Which orbitals give the best lower bound from a few operators: the π and unpaired electrons of the radical cation of nitromethane with its C–H7 bond stretched to 2.10 Å

CH₃NO₂⁺, the radical cation of nitromethane (SMILES C[N+](=O)[O-], with its heavy atoms numbered from the left), with its C–H7 bond stretched from 1.10 to 2.10 Å. Bond lengths in Å: N–O3 1.17; N–O4 1.16. We keep 5 electrons in 4 delocalized ROHF/cc-pVDZ orbitals of the doublet, named by their main parts, and freeze the other 26. Filled in the mean field: 1 = p(O3) + π(N–O4), 2 = p(O3) − π(N–O4). Half filled: 3 = p′(O3). Empty: 4 = π*(O3–N–O4).

Let a_p and b_p remove an up and a down electron from orbital p, and E_pq = a_p†a_q + b_p†b_q. Then H = Σ h_pq E_pq + ½ Σ (pq|rs) (E_pq E_rs − δ_qr E_ps) is defined by these rounded integrals, with h_pq = h_qp and (pq|rs) = (qp|rs) = (rs|pq). Any others are set to zero. That can drop small repulsion integrals. With that and the rounding, this H is only a model of the active space. Energies are in millihartree.
h11 = −2848, h22 = −2538, h33 = −2799, h44 = −2200, h12 = −221, h13 = −10, h14 = 27, h23 = 1, h24 = −199, h34 = 14
(11|11) = 525, (11|22) = 473, (11|33) = 499, (11|44) = 496, (22|22) = 508, (22|33) = 452, (22|44) = 478, (33|33) = 719, (33|44) = 387, (44|44) = 570
(12|12) = 170, (13|13) = 17, (14|14) = 115, (23|23) = 17, (24|24) = 137, (34|34) = 7
(11|12) = 51, (11|13) = 3, (11|14) = −33, (11|24) = 66, (11|34) = −4, (22|12) = 4, (22|13) = 3, (22|14) = 45, (22|24) = −20, (22|34) = −3, (33|12) = 173, (33|13) = 3, (33|14) = 38, (33|24) = 129, (33|34) = −6, (44|12) = −68, (44|13) = 2, (44|14) = −61, (44|24) = −19, (44|34) = −2
(12|14) = 38, (12|24) = 118, (12|34) = −2, (13|23) = 15, (13|34) = 8, (14|24) = −42, (23|34) = 9, (24|34) = −2

E₀ is the lowest energy of this finite-basis H for 5 electrons with total spin 1/2. ⟨H⟩ is linear in the moments γ_pq = ⟨E_pq⟩ and Γ(pq|rs) = ⟨E_pq E_rs⟩ − δ_qr γ_ps, the spin-free one- and two-electron reduced density matrices (RDMs). As H is real, we can take the state to be real, with γ_pq = γ_qp and Γ(pq|rs) = Γ(rs|pq) = Γ(qp|sr). Minimizing ⟨H⟩ over all values of the moments that meet a chosen set of necessary conditions is a semidefinite program, and gives a lower bound (the variational 2-RDM method, or bootstrap).

Our operators are the excitations E_pq, the triplet excitations M_pq = √6 b_p†a_q, the singlet pairs S_pq = b_q a_p + b_p a_q, the triplet pairs T_pq = √6 a_q a_p, the hole pairs S† and T†, and c_p = √2 a_p and c†. The square roots only clear fractions. Averaging a state over all directions of its spin leaves γ and Γ unchanged, so we always do so, for trial states too. Then γ and Γ determine the averages of our operators' products. Normal ordering gives
⟨E_pq†E_rs⟩ = δ_pr γ_qs + Γ(qp|rs)
⟨M_pq†M_rs⟩ = 3δ_pr γ_qs − Γ(qp|rs) − 2Γ(qs|rp)
⟨S_pq†S_rs⟩ = Γ(pr|qs) + Γ(ps|qr)
⟨T_pq†T_rs⟩ = Γ(pr|qs) − Γ(ps|qr)
⟨c_p†c_q⟩ = γ_pq
For holes, replace γ_pq by 2δ_pq − γ_pq, and add 2δ_pq w_rs + 2δ_rs w_pq − δ_ps w_rq − δ_rq w_ps to each Γ(pq|rs), where w = δ − γ.

The N-representability conditions that we impose are:
- Sum rules, two for the number of electrons and one for the total spin: Σ γ_pp = 5, Σ_r Γ(pq|rr) = 4γ_pq and Σ Γ(pq|qp) = −4.
- Box bounds: 0 ≤ γ_pp ≤ 2, 0 ≤ Γ(pp|qq) ≤ 4, and any other γ is within ±1 and Γ within ±2.
- ⟨A†A⟩ ≥ 0 for each single operator A above.
- The square O†O has ⟨O†O⟩ ≥ 0 for every real combination O of the operators in a chosen basis, so that their moment matrix ⟨A†B⟩ is positive semidefinite. It has a block for each type of operator, and the constant 1 counts as type E. Complete blocks give the P (S, T), Q (S†, T†) and G (E, M) conditions.

This H is small enough to diagonalize, so we do that first. To make a trial state, we take the main kets of the exact lowest state, and optimize and round their amplitudes. This trial state, which we don't normalize, gives an upper bound. In its kets, pq creates the singlet pair a_p†b_q† + a_q†b_p†, pp creates a_p†b_p†, and a lone p creates a_p†.
ψ = 50|11 22 3⟩ − 8|11 44 3⟩ − 4|22 44 3⟩ − 3|12 44 3⟩ − 2|11 23 4⟩ − |14 22 3⟩
Its energy is U ≈ −9155.601, and its correlation energy, counted from its first ket, is 38. The orbitals hold 1.98, 1.94, 1.00 and 0.08 electrons. By the gap we mean U minus the lower bound, and by a gain or loss a rise or fall of the lower bound. We also solve with complete blocks beforehand, and use that bound and E₀ to judge our progress and decide when to stop.

We start with these operators in the basis:
Complete blocks: S, T
The bound is then −10306.

A complete block is the same condition in any orbitals, but a few operators are not, and nor are the box bounds. We add up to 21 operators in these orbitals, and then start again in atom-centred orbitals and localized orbitals that span the same space. To set that budget, we made a first run in each set of orbitals, not shown here. Each could go past 9 operators while its gap was still large, but had to stop once it had 21 or more. They added 21, 21 and 21 respectively, and the second was cut off with its gap still large. We took the smallest number, but at least 9. At each step we look for single operators or small groups that would rule out the current minimizer, and shortlist them, mainly by cheap estimates that use ψ. We try each candidate by solving again, and keep the one that raises the bound most per operator. Those that we show or work through are picked afterwards: the winner, and a sample that favours large gains and violations. Choices are made before rounding, and ties or very near ties are broken arbitrarily. Gains, losses and computed bounds follow from the rounded gaps, so a very small gain or loss shows as zero. Moments, matrix entries, weights and other diagnostics are each rounded from unrounded values, so they can disagree in the last digits, or show as zero when small. Numbers are computed in floating point unless they are called proved. Proved bounds are rounded outwards, and the windows between them come from the printed numbers, as do percentages. By the minimizer we mean the optimal moments, taken near their analytic centre if they aren't unique.

In tables, O combines the new operators, and perhaps some already in the basis, so that its square has a negative average at the minimizer.

Steps 1 to 10, showing only what we keep:
step | gap | add | O | ⟨O†O⟩ | in ψ | gain
1 | 1150 | E12, E21, E22, E33 | E12 + E21 + E33 − 0.5 E22 | −12 | 0.2 | 468
2 | 682 | E24 | E21 + E24 | −3.0 | 0.12 | 249
3 | 433 | E44 | E12 − 0.6 E44 | −1.4 | 0.02 | 155
4 | 277.6 | E14 | E12 + E14 | −2.9 | 0.05 | 72.2
5 | 205.4 | E42 | E12 + 0.4 E24 + 0.3 E42 | −0.17 | 0.15 | 37.9
6 | 167.5 | 1 | E14 + 0.8 E22 − 0.8 E24 − 0.4 E42 − 1.2 | −0.74 | 0.26 | 58.2
7 | 109.3 | E41 | E14 − 0.3 E24 + 0.3 E41 | −0.18 | 0.10 | 25.7
8 | 83.6 | S13†, S23† | S13† + S23† | −1.9 | 0.01 | 23.5
9 | 60.1 | S12†, S22†, S33† | S13† − 0.9 S22† − 0.9 S33† − 0.7 S12† | −6.2 | 0.05 | 13.9
10 | 46.2 | S11† | S11† + S33† | −3.8 | 0.02 | 9.0

If a square averages to −v at the minimizer, forcing it up to zero should raise the bound by about kv²/2, where k is its stiffness. A new operator often gains more than that, since it allows other squares too. One extra solve gives the stiffness of every square: 1/k = gᵀ(∇²Φ)⁻¹g, where g is the gradient of that average with respect to the independent moments, and Φ = −μ Σ log det is the interior-point solver's barrier, summed over the blocks and scalar inequalities, at the central path's point with μ = gap/200.

Step 11. The gap is 37.2. We try 22 candidates, and show 10.
add | lowest eigenvector of the enlarged matrix | eigenvalue −v | eigenvector's square in ψ | k | kv²/2 | gain
E32 | 0.8 E14 − 0.5 E32 + 0.3 E12 − 0.2 E33 + … | −0.21 | 0.25 | 2.9 | 0.1 | 0.0
E34 | 0.7 E34 − 0.6 E12 − 0.3 E21 − 0.2 E33 + … | −0.69 | 0.064 | 45 | 11 | 4.5
M13, M24, M33 | 0.7 M13 + 0.6 M24 − 0.3 M33 | −1.0 | 0.27 | 14 | 7.0 | 3.2
M13, M24, M34 | 0.7 M13 + 0.6 M24 − 0.4 M34 | −0.92 | 0.089 | 17 | 7.2 | 3.2
S14† | 0.7 S14† + 0.6 S33† − 0.4 S23† − 0.1 S13† + … | −0.49 | 0.008 | 95 | 11 | 4.7
S24† | 0.6 S24† − 0.6 S13† + 0.4 S12† + 0.3 S33† + … | −0.28 | 0.008 | 56 | 2.2 | 4.7
S44† | 0.8 S11† + 0.5 S22† + 0.3 S44† − 0.2 S23† + … | −0.24 | 0.059 | 230 | 6.6 | 5.4
T12†, T24† | T12† + 0.3 T24† | −0.056 | 0.0004 | 850 | 1.3 | 1.2
T14†, T23† | 0.8 T14† − 0.6 T23† | −0.78 | 0.034 | 9.1 | 2.8 | 1.3
T14†, T23†, T24† | 0.7 T14† − 0.6 T23† − 0.3 T24† | −0.93 | 0.031 | 18 | 7.8 | 5.0
We keep S44†, which puts a singlet pair into π*(O3–N–O4).

The dual solution is a certificate: it writes ⟨H⟩ as the bound plus nonnegative terms, such as weighted squares. A term's slack is its value in ψ, so the slacks add up to the gap and show where the bound, or ψ, falls short. In a tight certificate, an operator's square can therefore have a large weight only if the operator nearly annihilates ψ. A certificate's split into squares isn't unique, so squares that we quote in different places can come from different splits.

Step 12. The gap is 31.8. We try 22 candidates, and show 8.
Slack in each block or other part of the certificate, leaving out any that rounds to zero: E 17.2, S 8.3, S† 4.0, T 2.3.
Terms with most slack, taking at most one from each block: the square of E12 + 0.89 E24 + 0.55 E21 − 0.5 E44 + … with weight 149 has 10; the square of S34 + 0.33 S44 + 0.21 S13 + 0.2 S23 + … with weight 41 has 4.3; the square of S23† − 0.24 S11† − 0.13 S33† − 0.11 S22† + … with weight 52 has 2.7.
(a) The minimizer has Γ(12|43) = 0.55 (0.00 in ψ; coefficient −4 in ⟨H⟩, counting every term with this moment). For A = M13, B = M24 and C = M34,
⟨A†A⟩ = 3γ33 − 2Γ(11|33) − Γ(13|31) = 0.16
⟨A†B⟩ = −2Γ(12|43) − Γ(13|42) = −0.85, ⟨B†B⟩ = 3γ44 − 2Γ(22|44) − Γ(24|42) = 0.23
⟨A†C⟩ = −3Γ(13|43) = 0.33, ⟨B†C⟩ = −2Γ(23|44) − Γ(24|43) = 0.11, ⟨C†C⟩ = 3γ44 − 2Γ(33|44) − Γ(34|43) = 0.28
So O = A + 0.9B − 0.4C has ⟨O†O⟩ = −1.5, against 0.19 in ψ.
Adding M13, M24 and M34 would give the enlarged matrix the lowest eigenvalue −0.75, whose eigenvector's square has stiffness 13, which suggests a gain of 3.7. They gain 1.6.
(b) The minimizer has Γ(12|43) = 0.55 (0.00 in ψ; coefficient −4 in ⟨H⟩) and Γ(13|42) = −0.24 (0.00 in ψ; coefficient 0 in ⟨H⟩). For A = T14†, B = T23† and C = T24†,
⟨A†A⟩ = 6 − 3γ11 − 3γ44 + Γ(11|44) − Γ(14|41) = 0
⟨A†B⟩ = Γ(12|43) − Γ(13|42) = 0.79, ⟨B†B⟩ = 6 − 3γ22 − 3γ33 + Γ(22|33) − Γ(23|32) = 0.22
⟨A†C⟩ = −3γ12 + Γ(12|44) − Γ(14|42) = 0.38, ⟨B†C⟩ = −3γ34 + Γ(22|34) − Γ(23|42) = −0.19, ⟨C†C⟩ = 6 − 3γ22 − 3γ44 + Γ(22|44) − Γ(24|42) = 0.38
So O = A − 0.8B − 0.4C has ⟨O†O⟩ = −1.5, against 0.05 in ψ.
Adding T14†, T23† and T24† would give eigenvalue −0.82 and stiffness 19, so we expect 6.4. They gain 6.2.
(c) The minimizer has Γ(12|43) = 0.55 (0.00 in ψ; coefficient −4 in ⟨H⟩), γ22 = 1.74, γ44 = 0.17, Γ(12|21) = −1.65 and Γ(34|43) = −0.12. For O = E12 − E34,
⟨O†O⟩ = [γ22 + Γ(12|21)] + [γ44 + Γ(34|43)] − 2Γ(12|43) = 0.09 + 0.05 − 1.10 = −0.96, against 0.07 in ψ.
Adding E34 would give eigenvalue −0.66 and stiffness 44, so we expect 10. It gains 4.2.
Gains from other candidates: E43 → 3.1; M11 and M21 → 1.1; M13, M24 and M33 → 2.0; S24† → 5.1; T14† and T34† → 1.3.
We keep S24†, which puts a singlet pair into p(O3) − π(N–O4) and π*(O3–N–O4). Since S24† puts an electron into the nearly full p(O3) − π(N–O4), it nearly annihilates ψ, and its square averages to only 0.0015 there. The new certificate has S24† in the square of S12† + 0.71 S24† + 0.28 S11† − 0.14 S22† + …, with weight 43, and its cross terms with S24† supply 61 of the coefficient 90 of Γ(14|22) in ⟨H⟩.

Steps 13 to 15, showing only what we keep:
step | gap | add | O | ⟨O†O⟩ | in ψ | gain
13 | 26.67 | S14† | S14† + S33† | −0.57 | 0.002 | 12.07
14 | 14.60 | S34† | S14† − 0.9 S23† − 0.5 S34† | −0.20 | 0.20 | 2.85
15 | 11.75 | E34 | E34 − 0.9 E12 | −0.60 | 0.061 | 2.12

With 21 operators added, the bound is −9165.23 and the gap is 9.63.

The sum-of-squares certificate for the conditions that we chose, rounded to rational numbers and verified in exact arithmetic, proves E₀ ≥ −9165.24. These are some of its main squares:
weight | operator | slack
110 | S12† + 0.42 S24† − 0.4 S11† − 0.21 S22† + … | 0.3
93 | S44 − 0.22 S24 + 0.19 S22 + 0.12 S11 + … | 1.3
74 | E14 + 0.99 E12 − 0.89 E44 + 0.8 + … | 2.2
Since S12† puts an electron into the nearly full p(O3) + π(N–O4), it nearly annihilates ψ, and its square averages to only 0.014 there.
To see why S44 and S22 go together, note that S44|11 44 3⟩ = S22|11 22 3⟩. These kets have amplitudes −8 and 50 in ψ, so they cancel in S44 + 0.16 S22. Its square averages to 0.053 in ψ, against 0.15 for S44 alone.

With the trial state, we have proved −9165.24 ≤ E₀ ≤ −9155.60, a window of 9.64, or 25% of ψ's correlation energy. Our earlier diagonalization gave E₀ ≈ −9155.80, so the lower bound is off by 9.44 and the upper by 0.20.

Now take atom-centred orbitals. In terms of the first set of orbitals χ, they are:
1 = p(O3) ≈ 0.66χ1 + 0.67χ2 + 0.35χ4
2 = p(N) ≈ 0.65χ1 − 0.26χ2 − 0.72χ4
3 = p(O4) ≈ 0.39χ1 − 0.70χ2 + 0.60χ4
4 = p′(O3) ≈ χ3
The integrals are rounded afresh, so E₀ may change a little:
h11 = −2905, h22 = −2518, h33 = −2164, h44 = −2800, h12 = −168, h13 = 19, h14 = −1, h23 = −169, h24 = −15
(11|11) = 830, (11|22) = 396, (11|33) = 238, (11|44) = 694, (22|22) = 777, (22|33) = 404, (22|44) = 393, (33|33) = 814, (33|44) = 252, (44|44) = 719
(12|12) = 5, (14|14) = 37, (23|23) = 6, (24|24) = 3
(11|13) = 5, (11|23) = −8, (11|24) = 6, (22|12) = −7, (22|13) = −4, (22|23) = −8, (22|24) = 4, (33|12) = −9, (33|13) = 7, (33|24) = 2, (44|13) = 4, (44|23) = −7, (44|24) = 6

As before, we first diagonalize H, solve with complete blocks, and make a trial state:
ψ = 50|11 23 4⟩ + 41|11 33 4⟩ − 26|13 22 4⟩ + 25|11 22 4⟩ + 23|12 33 4⟩ + 7|22 33 4⟩ − 2|14 22 3⟩
Its energy is U ≈ −9158.279, and its correlation energy, counted from the determinant of its most occupied natural orbitals, is 38. The orbitals hold 1.75, 1.03, 1.22 and 1.00 electrons.

With the same starting basis, the bound is −9682.

Step 1. The gap is 524. We try 22 candidates, and show 10.
The off-diagonal moments that lower the minimizer's energy most, relative to ψ, are γ12 = 1 (0.49 in ψ; coefficient −336 in ⟨H⟩), γ23 = 1.00 (0.80 in ψ; coefficient −338 in ⟨H⟩) and Γ(14|14) = −0.50 (0.00 in ψ; coefficient 37 in ⟨H⟩).
add | eigenvector | −v | in ψ | k | kv²/2 | gain
E11, E23 | 0.8 E23 − 0.6 E11 | −0.72 | 0.68 | 540 | 140 | 62
M13, M22 | 0.8 M13 + 0.6 M22 | −1.4 | 0.22 | 77 | 75 | 30
M14, M24, M34 | 0.7 M24 + 0.6 M34 + 0.4 M14 | −3.6 | 0.06 | 21 | 136 | 59
M21, M31 | 0.7 M21 + 0.7 M31 | −2.1 | 0.25 | 41 | 90 | 58
M24, M34 | 0.8 M24 + 0.6 M34 | −2.3 | 0.17 | 40 | 106 | 43
S22†, S23† | 0.7 S22† + 0.7 S23† | −1.0 | 0.02 | 270 | 135 | 110
S23†, S33† | 0.7 S23† + 0.7 S33† | −1.9 | 0.13 | 130 | 235 | 214
T12†, T23† | 0.7 T12† − 0.7 T23† | −2.6 | 0 | 96 | 324 | 144
c1†, c2†, c3† | 0.7 c2† + 0.5 c1† + 0.5 c3† | −0.86 | 0.033 | 1200 | 444 | 189
c2†, c3† | 0.8 c2† + 0.6 c3† | −0.28 | 0.12 | 3900 | 153 | 80
We keep S23† and S33†. Note that S33†|11 22 4⟩ = −S23†|11 23 4⟩. These kets have amplitudes 25 and 50 in ψ, so they cancel in S33† + 0.5 S23†. Its square averages to 0 in ψ, against 0.26 for S33† alone. The new certificate has S23† in the square of S33† + 0.58 S23†, with weight 135, and its cross terms with S23† supply −314 of the coefficient −338 of γ23 in ⟨H⟩.

Step 2. The gap is 310. We try 22 candidates, and show 8.
Terms with most slack: the square of S22† with weight 96 has 66; the square of S23 − 0.89 S13 − 0.81 S12 + 0.48 S11 + … with weight 13 has 61; the square of T14 − 0.97 T24 + 0.16 T34 + 0.05 T12 + … with weight 21 has 46.
Off the diagonal, the energy is lowered most by γ12 = 0.98 (0.49 in ψ; coefficient −336 in ⟨H⟩), Γ(14|14) = −0.68 (0.00 in ψ; coefficient 37 in ⟨H⟩) and Γ(12|33) = 1.40 (0.72 in ψ; coefficient −18 in ⟨H⟩).
add | eigenvector | −v | in ψ | k | kv²/2 | gain
E12, E44 | 0.8 E12 − 0.6 E44 | −0.55 | 0.12 | 97 | 15 | 10
M13, M23, M33 | 0.7 M13 + 0.5 M23 + 0.4 M33 | −3.1 | 0.17 | 17 | 82 | 35
S11† | 0.7 S11† + 0.6 S33† + 0.4 S23† | −0.20 | <0.001 | 3.3 | <1 | 0
S14†, S44† | 0.7 S14† + 0.7 S44† + … | −2.4 | 0.05 | 3.2 | 9 | 2
S22† | 0.8 S22† + 0.6 S23† + 0.1 S33† | −1.0 | 0.01 | 34 | 17 | 52
S34† | 0.7 S34† − 0.7 S33† − 0.3 S23† | −1.7 | 0.18 | 4.5 | 7 | 4
T12†, T23† | 0.7 T12† − 0.7 T23† | −1.9 | 0 | 25 | 45 | 55
c1†, c2† | 0.8 c1† + 0.6 c2† | −0.28 | 0.057 | 920 | 36 | 32
We keep S22†, which puts a singlet pair into p(N). The operator S22† + 1.1 S23† puts an electron into the bonding combination of p(N) and p(O4), φ2 + 1.1φ3 (where φ_p is orbital p), which already holds 1.93 electrons. So its square averages to only 0.081 in ψ, against 0.70 for S22† alone. The new certificate has S22† in the square of S22† + 0.31 S23† − 0.28 S33†, with weight 89, and its cross terms with S22† supply −109 of the coefficient −338 of γ23 in ⟨H⟩.

Step 3. The gap is 258.0. We try 22 candidates, and show 12.
(a) The minimizer has Γ(12|12) = 0.48 (0.06 in ψ; coefficient 5 in ⟨H⟩), Γ(11|11) = 0.97 (1.51 in ψ), γ22 = 1.21 (1.03 in ψ), γ11 = 1.48 and Γ(22|22) = 0.48. For O = S11† − 0.9 S22†,
⟨O†O⟩ = [4 − 4γ11 + 2Γ(11|11)] + 0.81[4 − 4γ22 + 2Γ(22|22)] − 3.6Γ(12|12) = 0.02 + 0.10 − 1.73 = −1.61, against 0.37 in ψ.
Adding S11† would give eigenvalue −1.1 and stiffness 75, so we expect 45. It gains 17.4.
(b) The minimizer has Γ(14|33) = 1.03 (0.00 in ψ; coefficient 0 in ⟨H⟩) and Γ(24|33) = 0.79 (0.00 in ψ; coefficient 4 in ⟨H⟩). For A = M13, B = M23 and C = M43,
⟨A†A⟩ = 3γ33 − 2Γ(11|33) − Γ(13|31) = 0
⟨A†B⟩ = −2Γ(12|33) − Γ(13|32) = −2.42, ⟨B†B⟩ = 3γ33 − 2Γ(22|33) − Γ(23|32) = 1.37
⟨A†C⟩ = −Γ(13|34) − 2Γ(14|33) = −2.24, ⟨B†C⟩ = −Γ(23|34) − 2Γ(24|33) = −1.88, ⟨C†C⟩ = 3γ33 − 2Γ(33|44) − Γ(34|43) = 0.86
So O = A + 0.8B + 0.8C has ⟨O†O⟩ = −8.4, against 1.3 in ψ.
Adding M13, M23 and M43 would give eigenvalue −3.7 and stiffness 1.4, so we expect 10. They gain 16.0.
(c) The minimizer has γ12 = 1 (0.49 in ψ; coefficient −336 in ⟨H⟩). For O = c1† + 0.9 c2†,
⟨O†O⟩ = [2 − γ11] + 0.81[2 − γ22] − 1.8γ12 = 0.52 + 0.64 − 1.80 = −0.64, against 0.16 in ψ.
Adding c1† and c2† would give eigenvalue −0.35 and stiffness 1100, so we expect 67. They gain 44.9.
Gains from other candidates: E11 and E12 → 8.1; M13 and M23 → 13.6; S12† → 20.4; S13† → 14.3; S24† → 0.8; S34† → 4.8; T12†, T13† and T23† → 53.7; T13† and T23† → 44.2; c1†, c2† and c3† → 54.4.
We keep c1† and c2†. The operator c2† + 2 c1† puts an electron into the bonding combination of p(N) and p(O3), φ2 + 2φ1, which already holds 2.00 electrons. So its square averages to only 0.024 in ψ, against 1.0 for c2† alone. The new certificate has c2† in the square of c1† + 0.96 c2†, with weight 115, and its cross terms with c2† supply −221 of the coefficient −336 of γ12 in ⟨H⟩.

Step 4. The gap is 213.1. We try 22 candidates, and show 11.
Slack by part: single operators 79, S 85, S† 3, T 22, c† 24.
(a) The minimizer has γ12 = 0.87 (0.49 in ψ; coefficient −336 in ⟨H⟩), Γ(11|22) = 0.97 (1.66 in ψ), γ11 = 1.17, γ22 = 1.10, Γ(12|21) = 0.01, Γ(12|22) = 0.40 and Γ(22|22) = 0.34. For O = S22† + 0.8 S12†,
⟨O†O⟩ = [4 − 4γ22 + 2Γ(22|22)] + 0.64[2 − γ11 − γ22 + Γ(11|22) + Γ(12|21)] + 1.6[2Γ(12|22) − 2γ12] = 0.28 + 0.45 − 1.50 = −0.77, against 0.21 in ψ.
Adding S12† would give eigenvalue −0.57 and stiffness 42, so we expect 6.8. It gains 14.7.
(b) The minimizer has Γ(11|11) = 0.34 (1.51 in ψ) and Γ(14|14) = −0.64 (0.00 in ψ; coefficient 37 in ⟨H⟩). For A = S11†, B = S44† and C = S12†,
⟨A†A⟩ = 4 − 4γ11 + 2Γ(11|11) = 0
⟨A†B⟩ = 2Γ(14|14) = −1.28, ⟨B†B⟩ = 4 − 4γ44 + 2Γ(44|44) = 0
⟨A†C⟩ = −2γ12 + 2Γ(11|12) = −1.24, ⟨B†C⟩ = 2Γ(14|24) = −0.97, ⟨C†C⟩ = 2 − γ11 − γ22 + Γ(11|22) + Γ(12|21) = 0.71
So O = A + 0.9B + 0.8C has ⟨O†O⟩ = −5.2, against 0.05 in ψ.
Adding S11†, S12† and S44† would give eigenvalue −2.4 and stiffness 26, so we expect 75. They gain 73.7, and separately they gain 2.2, 14.7 and 2.1.
(c) The minimizer has γ13 = −0.03 (−0.40 in ψ; coefficient 38 in ⟨H⟩). For A = T23† and B = T12†,
⟨A†A⟩ = 6 − 3γ22 − 3γ33 + Γ(22|33) − Γ(23|32) = 0
⟨A†B⟩ = 3γ13 + Γ(12|23) − Γ(13|22) = 0.70, ⟨B†B⟩ = 6 − 3γ11 − 3γ22 + Γ(11|22) − Γ(12|21) = 0.16
So O = A − 0.9B has ⟨O†O⟩ = −1.1, against 0 in ψ.
Adding T12† and T23† would give eigenvalue −0.63 and stiffness 34, so we expect 6.7. They gain 7.4.
Gains from other candidates: E11 and E33 → 6.6; M13 and M23 → 7.3; S13† → 8.3; S14† → 1.5; S34† → 4.2; T13† and T23† → 28.1; T14†, T23† and T34† → 5.4; c3† → 9.5.
We keep S11†, S12† and S44†. The operator S12† + 0.5 S22† puts an electron into the bonding combination of p(O3) and p(N), φ1 + 0.5φ2, which already holds 2.00 electrons. So its square averages to only 0.0026 in ψ, against 0.22 for S12† alone. The new certificate has S12† in the square of S11† + 0.85 S22† + 0.56 S12† − 0.5 S33† + …, with weight 36, and its cross terms with S12† supply −151 of the coefficient −336 of γ12 in ⟨H⟩.

Step 5, showing only what we keep:
step | gap | add | O | ⟨O†O⟩ | in ψ | gain
5 | 139.4 | M11, M21 | M21 + 0.7 M11 | −1.0 | 1.0 | 23.8

Step 6. The gap is 115.6. We try 25 candidates, and show 4.
Off the diagonal, the energy is lowered most by γ12 = 0.67 (0.49 in ψ; coefficient −336 in ⟨H⟩), Γ(11|24) = −1.00 (0.00 in ψ; coefficient 12 in ⟨H⟩), Γ(13|44) = −1.06 (−0.40 in ψ; coefficient 8 in ⟨H⟩) and Γ(12|33) = 1.00 (0.72 in ψ; coefficient −18 in ⟨H⟩).
Gains from some candidates: M24 → 0.2; S13† → 4.5; S34† → 3.0; T12† and T23† → 4.4.
A larger group can help where its members can't. So when progress is slow, we may also add many of a block's operators at once, and repeatedly drop those that the certificate needs least. Of the groups along the way that are small enough for one step (never over 14) and keep over 15% of the gain that the pruning starts with, we take the one that gains most per operator. Blocks that are hardly violated or lack fewer than four operators are left out. A dash means that the operators added gain too little to be worth pruning, or that pruning left no such group.
block | lowest eigenvalue if complete | missing operators | gain from all | group left by pruning | its gain | per operator
E | −3.1 | 17 | 82.8 | 1, E12, E21, E22, E33 | 52.0 | 10.4
M | −3.5 | 14 | 26.8 | M13, M23, M31, M32, M33 | 12.5 | 2.5
S† | −2.1 | 4 | 20.7 | S13†, S14† | 10.3 | 5.2
T† | −2.5 | 6 | 27.5 | T12†, T13†, T14†, T23†, T24†, T34† | 27.5 | 4.6
We keep the constant, E12, E21, E22 and E33.

Steps 7 to 11, showing only what we keep:
step | gap | add | O | ⟨O†O⟩ | in ψ | gain
7 | 63.6 | S13† | S13† − 0.6 S22† | −0.45 | <0.001 | 9.6
8 | 54.0 | M31 | M21 + 0.6 M11 + 0.6 M31 | −1.0 | 0.25 | 10.5
9 | 43.5 | E42 | E42 + 0.6 E12 − 0.5 E33 | −1.5 | 0.66 | 8.3
10 | 35.2 | T13†, T23† | T23† + 0.4 T13† | −0.18 | <0.001 | 8.4
11 | 26.82 | E13 | E42 + 0.9 E13 − 0.7 E33 − 0.3 E21 + 1.5 | −0.15 | 0.64 | 3.77

With 21 operators added, the bound is −9181.33 and the gap is 23.05.

The sum-of-squares certificate for the conditions that we chose, rounded to rational numbers and verified in exact arithmetic, proves E₀ ≥ −9181.34. These are some of its main squares:
weight | operator | slack
132 | E22 + 0.92 E33 + 0.27 E12 − 2.24 + … | 3.2
65 | S23 − 0.89 S33 − 0.49 S22 − 0.19 S13 + … | 2.3
54 | T23 − 0.47 T13 − 0.12 T12 | 2.0

With the trial state, we have proved −9181.34 ≤ E₀ ≤ −9158.27, a window of 23.07, or 61% of ψ's correlation energy. Our earlier diagonalization gave E₀ ≈ −9158.79, so the lower bound is off by 22.55 and the upper by 0.52.

Now take localized orbitals. In terms of the first set of orbitals χ, they are:
1 = p(O3) ≈ 0.73χ1 + 0.69χ2
2 = π(N–O4) ≈ 0.69χ1 − 0.73χ2
3 = p′(O3) ≈ χ3
4 = π*(O3–N–O4) ≈ χ4
The integrals are rounded afresh, so E₀ may change a little:
h11 = −2923, h22 = −2464, h33 = −2799, h44 = −2200, h12 = −142, h13 = −6, h14 = −117, h23 = −8, h24 = 163, h34 = 14
(11|11) = 722, (11|22) = 323, (11|33) = 650, (11|44) = 420, (22|22) = 611, (22|33) = 301, (22|44) = 554, (33|33) = 719, (33|44) = 387, (44|44) = 570
(12|12) = 20, (13|13) = 32, (14|14) = 83, (23|23) = 2, (24|24) = 169, (34|34) = 7
(11|12) = 17, (11|13) = 2, (11|14) = 129, (11|23) = 2, (11|24) = −76, (11|34) = −5, (22|12) = −12, (22|14) = −88, (22|23) = 3, (22|24) = 50, (33|12) = 13, (33|13) = 2, (33|14) = 116, (33|24) = −67, (33|34) = −6, (44|12) = 12, (44|14) = −57, (44|23) = 2, (44|24) = −28, (44|34) = −2
(12|14) = −5, (12|24) = −54, (13|34) = 12, (14|24) = −9, (14|34) = −2

As before, we first diagonalize H, solve with complete blocks, and make a trial state:
ψ = 50|11 22 3⟩ − 9|11 44 3⟩ − 3|22 44 3⟩ − 2|12 44 3⟩ − |11 24 3⟩ + |22 34 1⟩
Its energy is U ≈ −9157.406, and its correlation energy, counted from its first ket, is 37. The orbitals hold 1.99, 1.93, 1.00 and 0.08 electrons.

With the same starting basis, the bound is −9804.

Step 1. The gap is 647. We try 22 candidates, and show 10.
Terms with most slack: the square of S24 − 0.73 S12 + 0.62 S14 + 0.4 S11 + … with weight 85 has 161; the square of T24 + 0.84 T12 − 0.48 T14 + 0.03 T23 + … with weight 38 has 161.
(a) The minimizer has Γ(11|12) = −1.10 (0.01 in ψ; coefficient 34 in ⟨H⟩), γ11 = 1.64 (1.99 in ψ), Γ(11|11) = 1.27, Γ(11|22) = 2.71 and Γ(12|21) = −0.81. For O = M21 − 0.9 M11,
⟨O†O⟩ = [3γ11 − 2Γ(11|22) − Γ(12|21)] + 0.81[3γ11 − 3Γ(11|11)] + 5.4Γ(11|12) = 0.31 + 0.90 − 5.94 = −4.73, against 0.27 in ψ.
Adding M11 and M21 would give eigenvalue −2.6 and stiffness 6.5, so we expect 22. They gain 12.
(b) The minimizer has Γ(14|22) = 1.34 (−0.04 in ψ; coefficient −176 in ⟨H⟩) and γ44 = 0.82 (0.08 in ψ). For A = T12† and B = T24†,
⟨A†A⟩ = 6 − 3γ11 − 3γ22 + Γ(11|22) − Γ(12|21) = 0
⟨A†B⟩ = 3γ14 + Γ(12|24) − Γ(14|22) = −2.25, ⟨B†B⟩ = 6 − 3γ22 − 3γ44 + Γ(22|44) − Γ(24|42) = 0
So O = A + B has ⟨O†O⟩ = −4.5, against 0 in ψ.
Adding T12† and T24† would give eigenvalue −2.3 and stiffness 160, so we expect 423. They gain 147.
Gains from other candidates: E11, E14 and E22 → 202; M11 and M12 → 13; M11 and M14 → 39; M11, M21 and M41 → 28; M12 and M21 → 2; M21 and M22 → 3; S11† and S14† → 90; S12†, S22† and S24† → 100.
We keep T12† and T24†.

Step 2. The gap is 500. We try 22 candidates, and show 7.
Slack by part: single operators 14, S 333, T 153.
Off the diagonal, the energy is lowered most by Γ(11|24) = 1.83 (−0.06 in ψ; coefficient −152 in ⟨H⟩), Γ(11|14) = −0.94 (−0.02 in ψ; coefficient 258 in ⟨H⟩) and Γ(14|33) = −0.82 (−0.02 in ψ; coefficient 232 in ⟨H⟩).
add | eigenvector | −v | in ψ | k | kv²/2 | gain
E11, E24, E42 | 0.6 E24 + 0.6 E42 − 0.5 E11 | −1.2 | 1.5 | 110 | 79 | 39
M14, M41 | 0.8 M14 − 0.6 M41 | −2.6 | 1.7 | 20 | 68 | 41
M41, M44 | 0.8 M44 + 0.6 M41 | −2.0 | 1.8 | 17 | 34 | 26
S12†, S24† | 0.7 S24† − 0.7 S12† | −0.71 | 0.001 | 530 | 134 | 75
S22†, S24† | 0.7 S22† + 0.7 S24† | −1.2 | 0.05 | 40 | 29 | 12
T13† | 0.7 T13† + 0.7 T24† + 0.1 T12† | −1.2 | 0.01 | 4.9 | 4 | 2
T14† | 0.7 T14† − 0.7 T12† − 0.1 T24† | −1.0 | <0.01 | 41 | 21 | 26
We keep S12† and S24†.

Steps 3 to 14, showing only what we keep:
step | gap | add | O | ⟨O†O⟩ | in ψ | gain
3 | 425 | S11†, S14†, S22† | S11† − 0.7 S22† + 0.5 S14† | −3.8 | 0.02 | 204
4 | 221.0 | T14† | T14† + T24† | −4.1 | <0.01 | 59.7
5 | 161.3 | S44† | S11† − 0.9 S14† + 0.7 S44† | −2.3 | 1.5 | 49.2
6 | 112.1 | S33† | S11† + S33† | −3.4 | 0.01 | 32.8
7 | 79.3 | T23† | T12† + T23† | −3.6 | 0.10 | 6.7
8 | 72.6 | E14, E22, E33, E41 | E14 + E33 − 0.9 E22 + 0.6 E41 | −2.2 | 1.3 | 27.0
9 | 45.6 | E44 | E14 + 0.9 E33 − 0.9 E44 − 0.5 E22 | −0.31 | 0.068 | 14.6
10 | 31.0 | 1 | E22 + E44 − 0.9 E14 − 2 | −0.12 | 0.024 | 11.5
11 | 19.46 | E21 | E21 − E44 − 0.7 E22 + 0.5 E14 + 0.5 E33 + 0.9 | −0.049 | 0.046 | 2.62
12 | 16.84 | S23† | S12† − S23† | −1.5 | 0.04 | 2.53
13 | 14.31 | S34† | S11† + S14† + 0.7 S34† | −0.65 | 0.48 | 1.94
14 | 12.37 | S13† | S13† + 0.9 S14† | −0.38 | 0.006 | 2.37

With 21 operators added, the bound is −9167.41 and the gap is 10.00.

The sum-of-squares certificate for the conditions that we chose, rounded to rational numbers and verified in exact arithmetic, proves E₀ ≥ −9167.41. These are some of its main squares:
weight | operator | slack
124 | E22 + 0.95 E44 − 0.93 E14 − 2.09 + … | 2.4
98 | S44 + 0.21 S22 − 0.18 S14 + 0.16 S24 + … | 1.6
95 | S22† − 0.32 S14† + 0.25 S12† + 0.22 S44† + … | 0.6

With the trial state, we have proved −9167.41 ≤ E₀ ≤ −9157.40, a window of 10.01, or 27% of ψ's correlation energy. Our earlier diagonalization gave E₀ ≈ −9157.76, so the lower bound is off by 9.65 and the upper by 0.36.

Each set of orbitals has its own trial state, and complete blocks would leave them gaps of 4.55, 4.71 and 4.65. So to compare them, we give how far each gap is above that:
operators added, at most | delocalized orbitals | atom-centred orbitals | localized orbitals
0 | 1145 | 519 | 642
4 | 677 | 253.3 | 420
8 | 162.9 | 134.7 | 156.6
13 | 55.5 | 110.9 | 67.9
17 | 27.2 | 38.8 | 14.81
21 | 5.08 | 18.34 | 5.35